Second-order bounds on the dipole moment μ_z of quartet BeN

BeN has a bond of 1.61 Å, with z pointing from Be to N. Ĥ is the Coulomb Hamiltonian of 7 electrons (4 more are frozen) in 8 orbitals: 3σ² 4σ² 1π² 5σ¹ of Hartree–Fock (ROHF) in cc-pVTZ, and the 3 virtual combinations closest to the ANO-RCC-MB space. Its rounded integrals define a finite-basis problem, not the continuum one. Energies are in Eh, with totals counted from E(ROHF) = −69.006 Eh. The spin-averaged Fock levels are 3σ −0.969 (81% on N), 4σ −0.463 (91% on N), 1π −0.174 (92% on N), 5σ −0.131 (98% on Be), 2π 0.163 (92% on Be) and 6σ 0.429 (74% on Be). Percentages are uncertified weights of orbitals on atoms and, below, of vectors in excitations i → a of the ROHF determinant (only the largest are listed).

ψ is the lowest of 352 ⁴A₂ states (in C₂v), and A is the dipole moment μ_z, Σqz over all charges q, about the centre of nuclear charge (in D). Operators are projected on these states. Enclose ⟨A⟩ in ψ with a width quadratic in the error of the trial states φ: configuration interaction truncated by excitation rank. A sharp floor under the second level may be used. Bounds are rounded outwards. Widths are taken from the printed bounds; other table entries, intermediate steps and diagnostics use unrounded values.

As exceptions, shares of the width and ratios quoted in the text come from the printed numbers. The bound s on the sine of φ's angle to ψ is rounded up.

The one-electron matrix of A has the rounded eigenvalues −4.89, −2.69 (×2), −1.21, 2.28, 5.05 (×2), 9.1, and the frozen electrons add 4.22. Filling the unrounded ones from either end with 5 up spins and 2 down spins gives A₋ = −12.6 ≤ A ≤ A₊ = 38.7. The second ⁴A₂ level (67% 4σ → 5σ), rounded down, is β = 0.138. A verified Cholesky factorization of Ĥ − β plus a rank-one term proves that only ψ lies below it (this step needs the whole matrix, and is not timed below). Let E and a be the means in φ, r = (Ĥ − E)φ, σ = ‖r‖ and f = (A − a)φ. By Temple and Eckart, the sine of φ's angle to ψ is at most s = σ/√(σ² + (β − E)²).

For x ⊥ φ, subtracting [Ĥ, |x⟩⟨φ| − |φ⟩⟨x|] from A leaves ⟨A⟩ unchanged since ψ is an eigenstate (the hypervirial theorem). In φ, the mean becomes a′ = a − 2⟨r, x⟩ and the spread ρ = ‖f − Kx‖, where K is Ĥ − E projected off φ. Splitting ψ along and across φ then puts ⟨A⟩ between a′ ∓ 2sρ + s²(A∓ − a′ ∓ 2σ‖x‖), and solving Kx ≈ f removes the term linear in s.

CISDT has E = −0.0277 and σ = 0.01201, so s = 0.01201/√(0.01201² + 0.1657²) ≈ 0.0723. It has a = −1.193, ‖f‖ = 4.310 and ⟨r, f⟩ = −0.000553. On f, K has mean 0.45895 and root mean square 0.48943, so the best multiple is x = (0.45895/0.48943²) f = 1.92 f, with ρ = 4.310×√(1 − (0.45895/0.48943)²) ≈ 1.50. With x minimizing ρ among m vectors f, Kf, …:
m | ms | ρ | ‖x‖ | a′ | 2sρ | lower | upper
0 | – | 4.31 | 0 | −1.193 | 0.623 | −1.9 | −0.3
1 | 0.3 | 1.50 | 8.26 | −1.190 | 0.216 | −1.47 | −0.76
2 | 1 | 1.01 | 9.37 | −1.186 | 0.145 | −1.40 | −0.83
4 | 2 | 0.551 | 10.4 | −1.189 | 0.0796 | −1.33 | −0.89
8 | 3 | 0.177 | 11.4 | −1.188 | 0.0256 | −1.28 | −0.95
16 | 4 | 0.00611 | 11.6 | −1.188 | 0.000883 | −1.26 | −0.97
32 | 6 | 1.03×10⁻⁶ | 11.6 | −1.188 | 1.49×10⁻⁷ | −1.25 | −0.97

At m = 16 the bounds are −1.188 − 0.000883 − 0.00522×(11.41 + 0.28) and −1.188 + 0.000883 + 0.00522×(39.89 + 0.28). The two terms in ρ are then 0.61% of the width, against 78% at m = 0. The last x is 42% 4σ → 5σ, 22% 1π → 2π and 18% 5σ → 6σ, and its largest contributions to a′ − a are 0.00068 (3σ 4σ 1π² → 2π² 6σ²), 0.00048 (4σ² 1π² → 2π² 6σ²) and 0.00042 (3σ² 4σ² → 1π 2π 6σ²).

Diagonalization gives −1.188, from which these errors are counted. Each row uses the first m within 15% of its best width, and the last column divides its width by 0.459, the distance from ROHF's −1.647 to the uncertified true −1.188 (A₋ or A₊ marks a bound no better than that):
φ | dimension | σ | s | error of a | of the last a′ | width at m = 0 | m used | lower | upper | relative width
ROHF | 1 | 0.174 | 0.784 | −0.46 | −0.038 | 44 | 1 | A₋ | 28 | 88
CIS | 14 | 0.168 | 0.767 | −0.46 | −0.045 | 42 | 1 | A₋ | 27 | 86
CISD | 83 | 0.0475 | 0.278 | 0.030 | −0.0069 | 8.9 | 8 | −2.3 | 2.1 | 9.6
CISDT | 220 | 0.0120 | 0.0723 | −0.0047 | −0.00032 | 1.6 | 16 | −1.26 | −0.97 | 0.63
CISDTQ | 330 | 0.00352 | 0.0213 | −0.00017 | −2.0×10⁻⁵ | 0.40 | 16 | −1.194 | −1.169 | 0.054

From CIS to CISDTQ, s falls 36-fold, the plain width 100-fold and the corrected one 1600-fold. The ROHF value, −1.6465, is first excluded by CISDT, and CISDTQ proves that correlation in this space raises ⟨A⟩ by 0.452 to 0.478 D. ⟨A⟩ is negative, as CISDT is the first to prove, so that the N end is the negative one. Of the uncertified shift, 0.459, changes of occupation (chiefly 3σ −0.014, 4σ −0.030, 1π −0.008, 2π +0.035 and 6σ +0.022) supply 0.288. The other 0.171 is off-diagonal, A_pq times the density matrix, with its largest terms from 1π–2π (4×1.68×0.0278 ≈ 0.19), 4σ–5σ (2×1.32×0.0625 ≈ 0.17) and 5σ–6σ (2×2.53×(−0.0326) ≈ −0.16).

Changing Be–N from 1.61 Å, with new orbitals, CISDTQ gives:
Be–N | ROHF | range | s | m | ρ | a′ | lower | upper
1.40 Å | −1.07 | [−11.6, 35] | 0.016 | 16 | 0.0039 | −0.774 | −0.777 | −0.764
1.90 Å | −2.36 | [−14.2, 43.7] | 0.029 | 16 | 0.013 | −1.473 | −1.485 | −1.436
2.20 Å | −2.85 | [−15.9, 49] | 0.031 | 16 | 0.023 | −0.957 | −0.973 | −0.910

So ⟨A⟩ is lower at 1.90 Å than at any other value shown.